Freezing one spin at a time: a lower bound for a 12-site piece of the triangular lattice in the Hubbard model

The sites, with one orbital each, lie on a triangular grid:

   1               2
 3   4   5   6   7
       8   9  10
    11  12

The 19 nearest-neighbour bonds are 3–4–5–6–7, 8–9–10, 11–12, 1–3, 1–4, 2–7, 4–8, 5–8, 5–9, 6–9, 6–10, 7–10, 8–11, 8–12 and 9–12. The Hamiltonian is H = −Σ tᵢⱼhᵢⱼ + U Σ nᵢ↑nᵢ↓, where hᵢⱼ = Σσ (c†ᵢσ cⱼσ + h.c.) hops along a bond. The hopping tᵢⱼ is 1.5 on 6–7, and 1 on the other bonds, with U = 3.

We bound E₀, the lowest energy of this finite lattice model with 10 electrons, from below using only 12×12 matrices.

Bounds are rounded outwards (lower ones down, upper ones up), unless marked “about”. Gaps and percentages come from the printed numbers.

The one-electron levels are −3.831, −2.501, −1.884, −0.802, −0.307, 0.372, 0.793, 1, 1.197, 1.638, 2.027 and 2.298, so 10 free electrons close a shell below a gap of 0.679. Minimizing the one-body part and the interaction separately gives about −18.65. From above, the best determinant found, which breaks spin symmetry with |n↑ − n↓| up to 0.79, gives −12.530 and a Lanczos vector of spin 0 over 627,264 determinants gives E₀ ≤ −13.777, a correlation energy of 1.247.

Every multiplet has a state with five electrons of each spin. Write H = H↑ + H↓, where H↑ has the up spins' one-body terms and half of the interaction. The down electrons don't move in H↑ (a Falicov–Kimball model), so its minimum is found by freezing them on five sites, raising those by 1.5, and filling the lowest five levels. H↓ has the same minimum. There are 792 patterns, in 582 symmetry classes, and all were bounded in interval arithmetic in 0.03 s. These are the lowest eight and the highest two. A bond is cut if just one of its ends holds a frozen electron.

frozen on | equivalent patterns | bonds cut | moving electrons there | energy ≥
{1, 8, 9, 10, 11} | 2 | 11 | 0.99 | −7.2405
{1, 6, 8, 9, 11} | 2 | 12 | 1.05 | −7.2166
{1, 4, 9, 10, 11} | 2 | 12 | 1.01 | −7.1997
{1, 7, 9, 10, 11} | 2 | 11 | 1.01 | −7.1770
{1, 2, 6, 8, 10} | 2 | 13 | 0.96 | −7.1769
{1, 4, 6, 9, 11} | 2 | 13 | 1.07 | −7.1728
{1, 4, 8, 9, 11} | 2 | 10 | 1.08 | −7.1546
{4, 6, 8, 9, 11} | 1 | 12 | 1.11 | −7.1533
{2, 5, 7, 9, 11} | 1 | 11 | 1.52 | −6.3896
{2, 5, 7, 11, 12} | 1 | 9 | 1.59 | −6.3505

With {1, 8, 9, 10, 11} frozen, the filled levels are −3.242, −2.110, −1.388, −0.542 and 0.041, and the next is 1.065. Before rounding, the filled levels add up to the table's first energy, so E₀ ≥ 2×(−7.2405) = −14.4810. That closes 86% of the distance from −18.65 to the upper bound and leaves 56% of the correlation energy.

Nothing yet makes the frozen and the moving electrons share one density, as the two spins do at Sᶻ = 0 in any multiplet. Adding Σ wᵢ(nᵢ↑ − nᵢ↓) to H↑ and subtracting it from H↓ leaves H unchanged, and keeps the halves mirror images. A moving electron now pays wᵢ and a frozen one −wᵢ. The table gives mean densities per spin and site for the pattern above, each rounded on its own, and tuned values of w, with w₁ = 0.

equivalent sites | frozen | moving | trial state | w
1, 3 | 1/2 | 0.38 | 0.42 | 0
2 | 0 | 0.77 | 0.48 | 0.03
4 | 0 | 0.47 | 0.41 | 0.06
5 | 0 | 0.60 | 0.46 | 0.13
6 | 0 | 0.49 | 0.36 | −0.01
7 | 0 | 0.48 | 0.46 | 0.09
8 | 1 | 0.25 | 0.39 | 0.03
9 | 1 | 0.21 | 0.40 | −0.06
10 | 1 | 0.18 | 0.38 | −0.03
11 | 1 | 0.17 | 0.42 | −0.01
12 | 0 | 0.62 | 0.42 | 0.01

lowest patterns now | bonds cut | filled levels' sum ≥ | Σw over the pattern | energy ≥
{1, 2, 5, 6, 10} | 10 | −6.9510 | 0.12 | −7.0710
{1, 2, 4, 6, 8} | 12 | −6.9607 | 0.11 | −7.0707
{1, 2, 6, 8, 12} | 13 | −7.0106 | 0.06 | −7.0706
{1, 2, 6, 8, 10} | 13 | −7.0490 | 0.02 | −7.0690
{1, 3, 5, 10, 12} | 12 | −6.9589 | 0.11 | −7.0689
{1, 4, 5, 10, 12} | 12 | −6.8986 | 0.17 | −7.0686

So E₀ ≥ 2×(−7.0710) = −14.1420, and the gap shrinks by 48%, to 29% of the correlation energy. For other U and electron numbers N the same steps give:

U | N | a lowest pattern at w = 0 | bonds cut | E₀ ≥ | with tuned w | E₀ ≤ (determinant)
−4 | 10 | {1, 2, 5, 10, 12} | 13 | −30.781 | −30.521 | −28.225
0.5 | 10 | {1, 6, 8, 9, 11} | 12 | −17.772 | −17.662 | −17.589
2 | 10 | {1, 6, 8, 9, 11} | 12 | −15.587 | −15.295 | −14.436
4 | 10 | {1, 8, 9, 10, 11} | 11 | −13.584 | −13.233 | −11.012
8 | 10 | {1, 3, 5, 10, 12} | 12 | −11.412 | −10.924 | −7.792
16 | 10 | {1, 3, 5, 10, 12} | 12 | −9.810 | −9.077 | −5.697
3 | 4 | {1, 3} | 2 | −12.484 | −11.851 | −11.453
3 | 6 | {2, 5, 11} | 7 | −15.585 | −14.644 | −13.978
3 | 8 | {2, 9, 10, 11} | 9 | −15.740 | −15.279 | −14.151
3 | 12 | {1, 4, 6, 8, 10, 12} | 13 | −11.840 | −11.148 | −9.163
3 | 14 | {4, 5, 6, 7, 8, 9, 10} | 6 | −7.460 | −6.460 | −4.600
3 | 16 | {4, 5, 6, 7, 8, 9, 11, 12} | 6 | −1.448 | −0.094 | 1.262